Sums of squares for a spin-½ chain with XXZ and Z terms

Each site n ∈ ℤ has a spin ½, with Pauli matrices Xₙ, Yₙ, Zₙ, and

H = Σₙ [−XₙXₙ₊₁Zₙ₊₂ + Zₙ].

Bound the ground-state energy per site, e, by writing H as a constant plus squares.

Bounds are rounded outwards (lower ones down, upper ones up). Gaps come from the printed numbers.

Term by term, e ≥ −2. Anticommuting terms do better, with a term shared among its translates where that helps: (−0.5X₁X₂Z₃ − 0.5X₂X₃Z₄ + Z₂)² = 1.5, so e ≥ −√1.5 ≥ −1.225.

A square A†A has a nonnegative mean, and a Pauli string's lies in [−1, 1]. Write ≃ for equality once summed over translates.
A = 5 + 2Z₂ + 2Z₃ − X₁X₂Z₃ − 2X₂X₃Z₄ − X₃X₄Z₅ has A†A = 39 + 20Z₂ + 20Z₃ − 4X₁X₂ + 8Z₂Z₃ − 10X₁X₂Z₃ − 20X₂X₃Z₄ − 10X₃X₄Z₅ − 4Z₂X₃X₄Z₅ ≃ 39 + 40Z₁ − 4X₁X₂ + 8Z₁Z₂ − 40X₁X₂Z₃ − 4Z₁X₂X₃Z₄.
B = 5Z₂ − 4Z₃ + 2iX₁Y₂ + 2X₃X₄Z₅ has B†B = 49 + 20X₁X₂ − 40Z₂Z₃ + 20Z₂X₃X₄Z₅ ≃ 49 + 20X₁X₂ − 40Z₁Z₂ + 20Z₁X₂X₃Z₄.
The summand of H is then ≃ 0.025 A†A + 0.005 B†B − 1.22, so e ≥ −1.22.

Matrix-product states of bond dimension χ give e ≤ −1.190 (χ = 2), −1.20104 (χ = 4) and −1.20111 (χ = 8 to 32). From its unrounded means, the best has ⟨A†A⟩ = 0.55 and ⟨B†B⟩ = 1.01. With their weights these contribute 0.0138 + 0.0051 = 0.0189, which up to rounding is its excess over −1.22. The best product state found has −1.08866, which puts the correlation energy at about 0.11245. Gaps to −1.20111 below are fractions of that.

A semidefinite program finds the best squares built from all strings, of limited length, in a window of sites, with leftover terms of H bounded by their size:

most factors | most sites spanned | window | strings | e ≥ | gap | time
1 | 1 | 4 | 13 | −2 | 710% | 0.01 s
1 | 1 | 12 | 37 | −2 | 710% | 0.02 s
2 | 2 | 4 | 40 | −1.225 | 21% | 0.02 s
2 | 2 | 10 | 112 | −1.2110 | 8.8% | 0.09 s
2 | 3 | 6 | 100 | −1.2061 | 4.4% | 0.07 s
3 | 3 | 4 | 112 | −1.225 | 21% | 0.05 s
3 | 3 | 6 | 208 | −1.20154 | 0.38% | 0.5 s
2 | 3 | 10 | 184 | −1.2048 | 3.3% | 0.4 s
3 | 3 | 8 | 304 | −1.20125 | 0.12% | 3 s
3 | 4 | 6 | 397 | −1.20130 | 0.17% | 3 s

So −1.20125 ≤ e ≤ −1.20111. The lower bound comes from the row (3, 3, 8), by a separate certificate that is not printed.

uncertified mean | best row's optimum | trial state
XₙXₙ₊₁Zₙ₊₂ | 0.339 | 0.338
Zₙ | −0.863 | −0.863
XₙXₙ₊₁ | −0.336 | −0.336
ZₙZₙ₊₁ | 0.863 | 0.863
ZₙXₙ₊₁Xₙ₊₂Zₙ₊₃ | −0.337 | −0.336